Where Temple's bound loses for ¹Σ⁺, ³Σ⁺ and ³Π in HeH₃³⁺ (line with spacings R, 2R and R, R = 1.5 bohr)

Two electrons move in the continuum around fixed nuclei: He, H(1), H(2) and H(3) lie on a line in that order, with spacings R, 2R and R, where R = 1.5. In atomic units Ĥ = h₁ + h₂ + 1/r₁₂, with h = −∇²/2 − 2/r_He − 1/r_H(1) − 1/r_H(2) − 1/r_H(3). Energies omit the nuclear repulsion, 1/1.5 + 2/1.5 + 1/3 + 1/4.5 + 2/4.5 + 2/6 ≈ 3.333. The point group is C∞v, of whose rotations about the z axis only multiples of 45° are used to sort the states. In each of the sectors ¹Σ⁺ (totally symmetric), ³Σ⁺ and ³Π (transforming like x), the levels are E₀ ≤ E₁ ≤ …, with each multiplet counted once. How is a trial function's residual spread over kinetic energy, and what does weighting it gain?

Bounds are rounded outwards (lower ones and ρ down, upper ones up), and gaps and percentages come from the printed numbers. Gaps, w and w·m are rounded up, and shares of ‖r‖² down.

Certified lower bounds on the levels of h include −3.1001 (1σ), −1.9921 (2σ), −1.8629 (3σ), −1.3868 (1π), −1.3028 (4σ), −1.1002 (2π) and −0.8579 (3π). Their sums bound the levels of Ĥ, as the repulsion is positive. Bazley's projection, 1/r₁₂ ≥ (Q r₁₂ Q)⁻¹ with Q spanned by the pairs of 34 orbitals, restores part of it:

sector | some low configurations without repulsion | Bazley's E₀ ≥ | Bazley's E₁ ≥
¹Σ⁺ | (1σ)² −6.2002, 1σ 2σ −5.0922, 1σ 3σ −4.9630 | −5.2093 | −4.8240
³Σ⁺ | 1σ 2σ −5.0922, 1σ 3σ −4.9630, 1σ 4σ −4.4029 | −4.8293 | −4.5073
³Π | 1σ 1π −4.4869, 1σ 2π −4.2003, 1σ 3π −3.9580 | −4.0606 | −3.9196

For a normalized ψ of K symmetrized correlated Gaussians, λ = ⟨Ĥ⟩ is an upper bound and r = (Ĥ − λ)ψ is the residual. If λ < ρ ≤ E₁, then (Ĥ − E₀)(Ĥ − ρ) ≥ 0, which gives Temple's E₀ ≥ λ − ‖r‖²/(ρ − λ). Even with half its kinetic energy, h is certified to stay above −6.1. So with T the electrons' kinetic energy and any s > 0, Ĥ + c ≥ (T + s)/2 for c = 12.2 + s/2. Dividing the product by Ĥ + c discounts the residual's short wavelengths, and gives the weighted bound E₀ ≥ λ − μ(ρ + c)/(ρ − λ) for a certified μ ≥ 2⟨r|(T + s)⁻¹|r⟩. Both norms are rounded up far enough to cover the rounding of λ.

Both norms come from m(t) = ⟨r|exp(−tT)|r⟩, in which kinetic energies above about 1/t are damped: ‖r‖² = m(0), and μ must be at least 2∫exp(−st)m(t)dt over t > 0. That integrand is convex, so trapezoids overestimate it, and any μ ≥ Σ w·m will do. The weight w is exp(−st) times the lengths of the intervals beside t, with 2/s for the unbounded one. Each sector's first table has m for several bases, and that sum for the largest, all rounded up. Its second compares some smaller bases' gaps with their error, estimated by the height δ of their λ above the best one.

¹Σ⁺ has ρ = −4.824, s = 2 and c = 13.2:

t | m, K = 16 | m, K = 64 | m, K = 256 | w | w·m
0 | 1.77 | 0.386 | 0.0637 | 1.00×10⁻⁶ | 6.37×10⁻⁸
1×10⁻⁶ | not computed | not computed | 0.00829 | 5.00×10⁻⁶ | 4.15×10⁻⁸
5×10⁻⁶ | not computed | not computed | 0.00266 | 1.90×10⁻⁵ | 5.06×10⁻⁸
2×10⁻⁵ | not computed | 0.0812 | 0.000932 | 9.50×10⁻⁵ | 8.86×10⁻⁸
0.0001 | not computed | 0.0309 | 0.000315 | 0.000480 | 1.52×10⁻⁷
0.0005 | 0.351 | 0.00997 | 9.32×10⁻⁵ | 0.00190 | 1.78×10⁻⁷
0.002 | 0.149 | 0.00391 | 3.17×10⁻⁵ | 0.00947 | 3.01×10⁻⁷
0.01 | 0.0432 | 0.00112 | 9.18×10⁻⁶ | 0.0471 | 4.33×10⁻⁷
0.05 | 0.00879 | 0.000246 | 1.85×10⁻⁶ | 0.172 | 3.19×10⁻⁷
0.2 | 0.00190 | 4.25×10⁻⁵ | 2.79×10⁻⁷ | 0.637 | 1.78×10⁻⁷
1 | 0.000177 | 3.77×10⁻⁶ | 1.93×10⁻⁸ | 0.244 | 4.71×10⁻⁹

The sum is at most 1.82×10⁻⁶. With μ = 1.82×10⁻⁶ and λ = −5.1452258 the gap is 1.82×10⁻⁶·8.376/0.3212258 ≤ 0.0000475, against Temple's 0.0637/0.3212258 ≤ 0.199. So E₀ ∈ [−5.1452733, −5.1452258].

K | λ | δ | ‖r‖² | μ | Temple gap/δ | weighted gap/δ
2 | −5.007 | 0.138 | 6.42 | 0.235 | 254 | 78
4 | −5.090 | 0.0552 | 4.73 | 0.102 | 322 | 58
8 | −5.125 | 0.0202 | 3.68 | 0.0399 | 605 | 55

³Σ⁺ has ρ = −4.508, s = 2 and c = 13.2:

t | m, K = 16 | m, K = 64 | m, K = 256 | w | w·m
0 | 1.78 | 0.473 | 0.0787 | 5.00×10⁻⁶ | 3.94×10⁻⁷
5×10⁻⁶ | not computed | not computed | 0.00674 | 2.00×10⁻⁵ | 1.35×10⁻⁷
2×10⁻⁵ | not computed | not computed | 0.00260 | 9.50×10⁻⁵ | 2.47×10⁻⁷
0.0001 | not computed | 0.0867 | 0.000901 | 0.000480 | 4.33×10⁻⁷
0.0005 | 0.578 | 0.0338 | 0.000278 | 0.00190 | 5.29×10⁻⁷
0.002 | 0.304 | 0.0116 | 9.32×10⁻⁵ | 0.00947 | 8.83×10⁻⁷
0.01 | 0.119 | 0.00324 | 2.51×10⁻⁵ | 0.0471 | 1.19×10⁻⁶
0.05 | 0.0251 | 0.000705 | 5.38×10⁻⁶ | 0.172 | 9.26×10⁻⁷
0.2 | 0.00485 | 0.000124 | 8.54×10⁻⁷ | 0.637 | 5.44×10⁻⁷
1 | 0.000444 | 8.51×10⁻⁶ | 3.98×10⁻⁸ | 0.244 | 9.72×10⁻⁹

The sum is at most 5.30×10⁻⁶. With μ = 5.30×10⁻⁶ and λ = −4.826097 the gap is 5.30×10⁻⁶·8.692/0.318097 ≤ 0.000145, against Temple's 0.0787/0.318097 ≤ 0.248. So E₀ ∈ [−4.826242, −4.826097].

K | λ | δ | ‖r‖² | μ | Temple gap/δ | weighted gap/δ
2 | −4.650 | 0.176 | 5.06 | 0.254 | 202 | 88
4 | −4.731 | 0.0951 | 3.66 | 0.117 | 173 | 48
8 | −4.791 | 0.0351 | 2.86 | 0.0529 | 288 | 46
16 | −4.816 | 0.0101 | 1.78 | 0.0180 | 572 | 50
32 | −4.8243 | 0.00180 | 0.956 | 0.00416 | 1679 | 64

³Π has ρ = −3.92, s = 5 and c = 14.7 (its Gaussians also reach ³Φ, which Bazley's bound puts above −3.7301):

t | m, K = 16 | m, K = 64 | m, K = 256 | w | w·m
0 | 1.44 | 0.352 | 0.0998 | 2.00×10⁻⁵ | 2.00×10⁻⁶
2×10⁻⁵ | not computed | not computed | 0.00431 | 0.000100 | 4.31×10⁻⁷
0.0001 | not computed | 0.0396 | 0.00157 | 0.000480 | 7.54×10⁻⁷
0.0005 | 0.349 | 0.0157 | 0.000632 | 0.00190 | 1.21×10⁻⁶
0.002 | 0.136 | 0.00663 | 0.000296 | 0.00941 | 2.79×10⁻⁶
0.01 | 0.0486 | 0.00213 | 0.000112 | 0.0457 | 5.12×10⁻⁶
0.05 | 0.0179 | 0.000643 | 3.20×10⁻⁵ | 0.148 | 4.74×10⁻⁶
0.2 | 0.00472 | 0.000129 | 6.49×10⁻⁶ | 0.203 | 1.32×10⁻⁶

The sum is at most 1.84×10⁻⁵. With μ = 1.84×10⁻⁵ and λ = −4.05567 the gap is 1.84×10⁻⁵·10.78/0.13567 ≤ 0.00147, against Temple's 0.0998/0.13567 ≤ 0.736. So E₀ ∈ [−4.05714, −4.05567].

K | λ | δ | ‖r‖² | μ | Temple gap/δ | weighted gap/δ
2 | −3.926 | 0.130 | 4.46 | 0.129 | 5718 | 1783
4 | −3.991 | 0.0647 | 3.17 | 0.0517 | 690 | 121
8 | −4.033 | 0.0227 | 2.57 | 0.0268 | 1002 | 113

At most 2.72 m(t) of ‖r‖² can lie at kinetic energies T < 1/t, so the rest lies higher. That share is shown for the largest basis, using a lower bound on its ‖r‖². The table also gives the factors by which the error and the two norms fall as K grows, and the enclosure's width relative to the ionization energy (the ion's ground energy, from a separate trial function, less this level's upper bound: −3.099 + 5.145 = 2.046 for ¹Σ⁺, −3.099 + 4.826 = 1.727 for ³Σ⁺, −3.099 + 4.055 = 0.956 for ³Π).

sector | share of ‖r‖² | K | δ falls by | μ by | ‖r‖² by | width | seconds for the largest basis
¹Σ⁺ | 1 − 2.72·0.00266/0.0635 ≥ 88% at T > 200000 | 2 → 8 | 6.8 | 5.9 | 1.7 | 0.0023% | 39
³Σ⁺ | 1 − 2.72·0.00674/0.0785 ≥ 76% at T > 200000 | 8 → 32 | 20 | 13 | 3.0 | 0.0084% | 32
³Π | 1 − 2.72·0.00431/0.0997 ≥ 88% at T > 50000 | 2 → 8 | 5.7 | 4.8 | 1.7 | 0.15% | 60